BC¹⁰⁺ at a bond length of 0.2: bounding the mean distance from the nucleus of charge 6 from both sides by a moment bootstrap

An electron moves around two fixed nuclei on the z axis: A, of charge 6, at z = −0.1, and B, of charge 5, at z = 0.1. Its distances are a from A and b from B. E is the ground-state energy. In atomic units, without the constant Coulomb energy between A and B,
  H = −∇²/2 + V, with V = −6/a − 5/b.
Take it as known from a trial state that E ≤ −42.6788. The trial state's other means are not bounds, however. The task is to bound the mean distance from the nucleus of charge 6 in the exact state, without a basis set.

Use the prolate spheroidal coordinates λ = 5(a + b) and μ = 5(a − b), and let p = λ² − μ², so that λ ≥ 1, −1 ≤ μ ≤ 1 and V = 10μ/p − 110λ/p. The lowest state is unique and has no nodes, so it is a function of λ and μ. With Δ = ∇²,
  |∇λ|² = 100(λ² − 1)/p, |∇μ|² = 100(1 − μ²)/p, ∇λ·∇μ = 0, Δλ = 200λ/p, Δμ = −200μ/p.
The quantity to bound is the mean of O = λ/10 + μ/10. In the trial state, which comes from a large variational calculation, this mean is about 0.209 (computed).

Let ψ be the lowest state, ⟨X⟩ the mean of X with weight |ψ|², and g = ∇ ln ψ. For any function f, ⟨f(H − E)⟩ = 0, which after integrating by parts reads
  ⟨f|g|²/2 + f(V − E) − Δf/4⟩ = 0.
For any vector field Y, integrating by parts gives
  ⟨Y·g + div Y/2⟩ = 0,
where div(h∇v) = ∇h·∇v + hΔv. Here Y and ∇f must stay bounded near the charges, have no jumps, and grow at most like a power, so that no boundary term is left. The bootstrap keeps a few of these identities, forgets that they come from a wave function, and allows any probability distribution of the configuration and of g that satisfies them. The bound is the most extreme mean of any allowed distribution. An identity that this distribution already satisfies can't improve it alone. One that it violates may not either, if other distributions tie with it. To prove a bound, add the identities with multipliers, so that f and Y become sums. Completing the square in g gives
  ⟨f(V − E) − Δf/4 + div Y/2 − |Y|²/(2f)⟩ ≤ 0, provided that f ≥ 0.
As f ≥ 0, this stays true with E raised to −42.6788. Call the function in these brackets U. Then if O + U ≥ C everywhere, ⟨O⟩ ≥ C, and if O − U ≤ C everywhere, ⟨O⟩ ≤ C. “Proved” means that this was verified rigorously for all configurations by Bernstein subdivision. Proved bounds are rounded outwards. Limits are for ε → 0⁺, and a vanishing probability can still add to a mean that is large there. The distributions are rounded, so they meet even the kept identities only to within about 3% of their terms.

Each round scans a list of 26 simple identities for single additions, taking each f with its matching Y. It also looks for groups, by adding all the identities up to some degree and, if they gain, dropping the least useful in turn. It sets aside additions that gain too little, are numerically doubtful, or would bring more than 6 new identities or 14 in all. Of the rest it keeps the one with the largest estimate of ln(old gap/new gap)/(n + 1), even if another has a better bound. Here n is the number of identities added, and the gap is to the trial state's mean of O. Any other additions shown are picked afterwards, and only if their bounds are worse and don't nearly tie. The tests on the distributions also come afterwards, and play no part in the choice.

First the lower bound. Start with (1) and (2):
  (1) f = 1: ⟨|g|²⟩/2 + 10⟨μ/p⟩ − 110⟨λ/p⟩ − E = 0.
  (2) Y = ∇λ: ⟨∇λ·g⟩ + 100⟨λ/p⟩ = 0.
With f = 0.0003 and Y = 0.0005∇λ, ⟨O⟩ ≥ 0.028 is proved.

Round 1. Some of the candidate identities:
  (3) f = μ: ⟨μ|g|²⟩/2 + 50⟨μ/p⟩ − 110⟨λμ/p⟩ + 10⟨μ²/p⟩ − E⟨μ⟩ = 0.
  (4) Y = μ∇λ: ⟨μ∇λ·g⟩ + 100⟨λμ/p⟩ = 0.
  (5) Y = μ∇μ: ⟨μ∇μ·g⟩ + 50⟨1/p⟩ − 150⟨μ²/p⟩ = 0.
  (6) f = λ: ⟨λ|g|²⟩/2 − 50⟨λ/p⟩ − 110⟨λ²/p⟩ + 10⟨λμ/p⟩ − E⟨λ⟩ = 0.
  (7) Y = λ∇λ: ⟨λ∇λ·g⟩ + 150⟨λ²/p⟩ − 50⟨1/p⟩ = 0.
  (8) Y = λ∇μ: ⟨λ∇μ·g⟩ − 100⟨λμ/p⟩ = 0.
  (9) Y = ∇μ: ⟨∇μ·g⟩ − 100⟨μ/p⟩ = 0.
Adding identities to those kept so far would give (computed):
  (3), (4), (5), (6), (7) and (8): ⟨O⟩ ≥ 0.172
  (9): ⟨O⟩ ≥ 0.059
  (8): ⟨O⟩ ≥ 0.078
Keep (3), (4), (5), (6), (7) and (8). Leaving one of them out would give, for example (computed):
  (3), (4), (5), (6) and (7) alone: ⟨O⟩ ≥ 0.147
  (3), (4), (5), (6) and (8) alone: ⟨O⟩ ≥ 0.148
With f = 0.01126 + 0.0013λ − 0.0034μ and Y = (0.01 + 0.002λ − 0.0021μ)∇λ + (0.0014λ − 0.004μ)∇μ, ⟨O⟩ ≥ 0.17 is proved.
The allowed distribution with the smallest ⟨O⟩ is about this one (computed), which no wave function has:
  probability 0.57 at λ = 1.74, μ = −0.66 (0.11 from A), with g = −0.943∇λ − 0.322∇μ
  probability 0.3 at λ = 1.34, μ = 0.36 (0.098 from B), with g = −1.01∇λ − 0.037∇μ
  probability 0.13 at λ = 2, μ = 1 (on the axis, 0.10 from B), with g = −1.14∇λ + 0.11∇μ
  probability 0.2ε at λ = 1/ε + 1, μ = 1 (far away, on the axis, on the side of B), with g = −1.54∇λ − 1.08∇μ

Round 2. Some of the candidate identities, tested on this distribution with E = −42.6788:
  (10) f = λ²: ⟨λ²|g|²⟩/2 + 50⟨1/p⟩ − 150⟨λ²/p⟩ − 110⟨λ³/p⟩ + 10⟨λ²μ/p⟩ − E⟨λ²⟩ = 0.
    Here the left side tends to +∞.
  (11) Y = λ²∇λ: ⟨λ²∇λ·g⟩ + 200⟨λ³/p⟩ − 100⟨λ/p⟩ = 0.
    Here the left side tends to −∞.
  (9) as above.
    Here the left side is −4.58 + 3.70 ≈ −0.88.
  (12) Y = λμ∇μ: ⟨λμ∇μ·g⟩ + 50⟨λ/p⟩ − 150⟨λμ²/p⟩ = 0.
    Here the left side is 4.3 + 35.5 − 42.7 ≈ −2.9.
Adding identities to those kept so far would give (computed):
  (10) and (11): ⟨O⟩ ≥ 0.1961
  (9): ⟨O⟩ ≥ 0.1755
  (12): ⟨O⟩ ≥ 0.1732
Keep (10) and (11). Leaving one of them out would give, for example (computed):
  (10) alone: ⟨O⟩ ≥ 0.1956
With f = 0.02952 − 0.0035λ − 0.00447μ + 0.00017λ² and Y = (0.0215 − 0.0004λ − 0.0031μ − 0.0001λ²)∇λ + (0.002λ − 0.007μ)∇μ, ⟨O⟩ ≥ 0.1956 is proved.
The allowed distribution with the smallest ⟨O⟩ is about this one (computed), which no wave function has:
  probability 0.359 at λ = 1.49, μ = −0.66 (0.083 from A), with g = −0.823∇λ − 0.275∇μ
  probability 0.33 at λ = 2.94, μ = −0.29 (0.27 from A), with g = −0.926∇λ − 0.36∇μ
  probability 0.24 at λ = 1.32, μ = 0.6 (0.072 from B), with g = −0.841∇λ + 0.069∇μ
  probability 0.071 at λ = 3.6, μ = 1 (on the axis, 0.26 from B), with g = −1.07∇λ − 0.014∇μ

Round 3. Some of the candidate identities, tested on this distribution with E = −42.6788:
  (9) as above.
    Here the left side is −3.63 + 3.39 ≈ −0.24.
  (13) f = λ³: ⟨λ³|g|²⟩/2 + 150⟨λ/p⟩ − 300⟨λ³/p⟩ − 110⟨λ⁴/p⟩ + 10⟨λ³μ/p⟩ − E⟨λ³⟩ = 0.
    Here the left side is 556 + 100 − 696 − 594 − 2 + 574 ≈ −62.
  (14) Y = λ³∇λ: ⟨λ³∇λ·g⟩ + 250⟨λ⁴/p⟩ − 150⟨λ²/p⟩ = 0.
    Here the left side is −1140 + 1350 − 170 ≈ 40.
  (15) Y = μ²∇μ: ⟨μ²∇μ·g⟩ + 100⟨μ/p⟩ − 200⟨μ³/p⟩ = 0.
    Here the left side is −1.19 − 3.39 + 3.07 ≈ −1.51.
  (16) Y = λ²∇μ: ⟨λ²∇μ·g⟩ − 100⟨λ²μ/p⟩ = 0.
    Here the left side is −16.6 + 13.3 ≈ −3.3.
Adding identities to those kept so far would give (computed):
  (9): no gain (meaning under about 1% of what is left to gain)
  (13) and (14): ⟨O⟩ ≥ 0.1986
  (15): ⟨O⟩ ≥ 0.1962
  (16): ⟨O⟩ ≥ 0.1970
Keep (13) and (14). Leaving one of them out would give, for example (computed):
  (13) alone: no gain
With f = 0.02187 + 0.0048λ − 0.00412μ − 0.00243λ² + 0.00022λ³ and Y = (0.01886 + 0.0044λ − 0.00273μ − 0.0021λ² + 0.0002λ³)∇λ + (0.0021λ − 0.0068μ)∇μ, ⟨O⟩ ≥ 0.1981 is proved.
The allowed distribution with the smallest ⟨O⟩ is about this one (computed), which no wave function has:
  probability 0.358 at λ = 1.48, μ = −0.66 (0.082 from A), with g = −0.857∇λ − 0.28∇μ
  probability 0.35 at λ = 2.98, μ = −0.24 (0.27 from A), with g = −0.9∇λ − 0.369∇μ
  probability 0.19 at λ = 1.24, μ = 0.59 (0.065 from B), with g = −0.9∇λ + 0.064∇μ
  probability 0.098 at λ = 2.82, μ = 0.83 (0.20 from B), with g = −0.954∇λ − 0.016∇μ
  probability 0.004 at λ = 6.5, μ = 1 (on the axis, 0.55 from B), with g = −1.63∇λ − 1.02∇μ
  probability 0.094ε³ at λ = 1/ε + 1, μ = 0 (far away, in the midplane), with g = −0.909∇λ

Round 4. Some of the candidate identities, tested on this distribution with E = −42.6788:
  (17) f = μ²: ⟨μ²|g|²⟩/2 − 50⟨1/p⟩ + 150⟨μ²/p⟩ − 110⟨λμ²/p⟩ + 10⟨μ³/p⟩ − E⟨μ²⟩ = 0.
    Here the left side is 9.5 − 20.9 + 23.4 − 25.8 − 0.2 + 13.4 ≈ −0.6.
  (18) Y = μ²∇λ: ⟨μ²∇λ·g⟩ + 100⟨λμ²/p⟩ = 0.
    Here the left side is −20.2 + 23.4 ≈ 3.2.
  (16) as above.
    Here the left side is −18.3 + 14.1 ≈ −4.2.
  (19) f = λμ: ⟨λμ|g|²⟩/2 + 10⟨λμ²/p⟩ − 110⟨λ²μ/p⟩ − E⟨λμ⟩ = 0.
    Here the left side is −2.4 + 2.3 + 15.6 − 8.8 ≈ 6.7.
  (20) Y = λμ∇λ: ⟨λμ∇λ·g⟩ + 150⟨λ²μ/p⟩ − 50⟨μ/p⟩ = 0.
    Here the left side is 9.6 − 21.2 + 1.9 ≈ −9.7.
  (15) as above.
    Here the left side is −1.26 − 3.86 + 3.72 ≈ −1.40.
  (9) as above.
    Here the left side is −3.94 + 3.86 ≈ −0.08.
Adding identities to those kept so far would give (computed):
  (17) and (18): ⟨O⟩ ≥ 0.2012
  (16): ⟨O⟩ ≥ 0.1998
  (19) and (20): ⟨O⟩ ≥ 0.1995
  (15): no gain
  (9): no gain
Keep (17) and (18). Leaving one of them out would give, for example (computed):
  (18) alone: ⟨O⟩ ≥ 0.1988
  (17) alone: no gain
With f = 0.028376 + 0.00332λ − 0.00414μ − 0.00231λ² + 0.0012μ² + 0.00022λ³ and Y = (0.0233 + 0.0034λ − 0.00291μ − 0.002λ² + 0.0013μ² + 0.0002λ³)∇λ + (0.0024λ − 0.007μ)∇μ, ⟨O⟩ ≥ 0.2009 is proved.

Now the upper bound. Start with (1) and (2).
No bound is found with these alone, so the search first adds (3), (5), (6) and (7).
With f = 0.0077 + 0.00545λ + 0.0015μ and Y = (0.0092 + 0.0038λ)∇λ − 0.0053μ∇μ, ⟨O⟩ ≤ 0.2287 is proved.
The allowed distribution with the largest ⟨O⟩ is about this one (computed), which no wave function has:
  probability 0.657 at λ = 1.61, μ = 0.49 (0.11 from B), with g = −0.89∇λ + 0.15∇μ
  probability 0.18 at λ = 2.12, μ = −1 (on the axis, 0.11 from A), with g = −0.972∇λ − 0.299∇μ
  probability 0.13 at λ = 1.49, μ = −0.63 (0.086 from A), with g = −0.999∇λ − 0.22∇μ
  probability 0.033 at λ = 2.5, μ = 1 (on the axis, 0.15 from B), with g = −0.819∇λ + 0.23∇μ
  probability 0.46ε at λ = 1/ε + 1, μ = 0 (far away, in the midplane), with g = −0.697∇λ

Round 1. Some of the candidate identities, tested on this distribution with E = −42.6788:
  (16) as above.
    Here the left side is 6.15 − 6.28 ≈ −0.13.
  (8) as above.
    Here the left side is 3.72 − 5.99 ≈ −2.27.
  (9) as above.
    Here the left side is 2.24 − 4.67 ≈ −2.43.
  (10) as above.
    Here the left side tends to +∞.
  (4) as above.
    Here the left side is 0.87 + 5.99 ≈ 6.86.
Adding identities to those kept so far would give (computed):
  (16): no gain
  (8): ⟨O⟩ ≤ 0.2279
  (9): ⟨O⟩ ≤ 0.2276
  (10): ⟨O⟩ ≤ 0.2225
  (4): ⟨O⟩ ≤ 0.2259
Keep (10). With f = 0.01038 + 0.0037λ + 0.00173μ + 0.00005λ² and Y = (0.0103 + 0.0026λ)∇λ − 0.0052μ∇μ, ⟨O⟩ ≤ 0.2227 is proved.

Round 2. Adding identities to those kept so far would give (computed):
  (9): no gain
  (4): no gain
  (17) and (18): ⟨O⟩ ≤ 0.2177
  (20): ⟨O⟩ ≤ 0.2211
Keep (17) and (18). Leaving one of them out would give, for example (computed):
  (17) alone: ⟨O⟩ ≤ 0.2182
  (18) alone: ⟨O⟩ ≤ 0.2197
With f = 0.00894 + 0.00399λ + 0.00176μ + 0.00007λ² + 0.0009μ² and Y = (0.00915 + 0.003λ + 0.0004μ²)∇λ − 0.0041μ∇μ, ⟨O⟩ ≤ 0.2182 is proved.
The allowed distribution with the largest ⟨O⟩ is about this one (computed), which no wave function has:
  probability 0.473 at λ = 1.63, μ = 0.48 (0.12 from B), with g = −0.847∇λ + 0.12∇μ
  probability 0.23 at λ = 3.73, μ = −0.16 (0.36 from A), with g = −0.829∇λ − 0.027∇μ
  probability 0.091 at λ = 2.9, μ = −1 (on the axis, 0.19 from A), with g = −0.902∇λ − 0.2∇μ
  probability 0.078 at λ = 1.65, μ = −1 (on the axis, 0.065 from A), with g = −0.976∇λ − 0.28∇μ
  probability 0.07 at λ = 1, μ = −0.6 (between A and B, 0.040 from A), with g = −∇λ − 0.2∇μ
  probability 0.058 at λ = 1.5, μ = 0.4 (0.11 from B), with g = −0.861∇λ + 0.1∇μ

Round 3. Some of the candidate identities, tested on this distribution with E = −42.6788:
  (4) as above.
    Here the left side is 4.33 − 1.67 ≈ 2.66.
  (9) as above.
    Here the left side is 0.59 + 2.12 ≈ 2.71.
  (19) as above.
    Here the left side is −11.4 + 2.3 + 6.1 − 7.1 ≈ −10.1.
  (20) as above.
    Here the left side is 23.7 − 8.3 + 1.1 ≈ 16.5.
  (11) as above.
    Here the left side is −416 + 482 − 64 ≈ 2.
  (21) Y = λ²μ∇μ: ⟨λ²μ∇μ·g⟩ + 50⟨λ²/p⟩ − 150⟨λ²μ²/p⟩ = 0.
    Here the left side is 3.4 + 57.3 − 60.2 ≈ 0.5.
Adding identities to those kept so far would give (computed):
  (4): ⟨O⟩ ≤ 0.2173
  (9): ⟨O⟩ ≤ 0.2162
  (4), (11), (19) and (20): ⟨O⟩ ≤ 0.2134
  (21): no gain
Keep (4), (11), (19) and (20). Leaving one of them out would give, for example (computed):
  (4), (11) and (19) alone: ⟨O⟩ ≤ 0.2148
  (4), (19) and (20) alone: ⟨O⟩ ≤ 0.2159
With f = 0.007165 + 0.00117λ + 0.00113μ + 0.0007λ² + 0.001λμ + 0.0007μ² and Y = (0.00656 + 0.0009λ − 0.0001μ + 0.0006λ² + 0.001λμ + 0.0003μ²)∇λ − 0.00283μ∇μ, ⟨O⟩ ≤ 0.2136 is proved.

Round 4. Some of the candidate identities:
  (22) Y = λμ²∇μ: ⟨λμ²∇μ·g⟩ + 100⟨λμ/p⟩ − 200⟨λμ³/p⟩ = 0.
Adding identities to those kept so far would give (computed):
  (16): no gain
  (22): ⟨O⟩ ≤ 0.2118
  (9): ⟨O⟩ ≤ 0.2132
  (8): no gain
Keep (22). With f = 0.002313 + 0.000788λ + 0.00144μ + 0.00078λ² + 0.00157λμ + 0.00046μ² and Y = (0.002544 + 0.0004λ + 0.0005μ + 0.0007λ² + 0.0015λμ + 0.0002μ²)∇λ + (−0.00139μ − 0.00018λμ²)∇μ, ⟨O⟩ ≤ 0.212 is proved.

Together, 0.2009 ≤ ⟨O⟩ ≤ 0.212.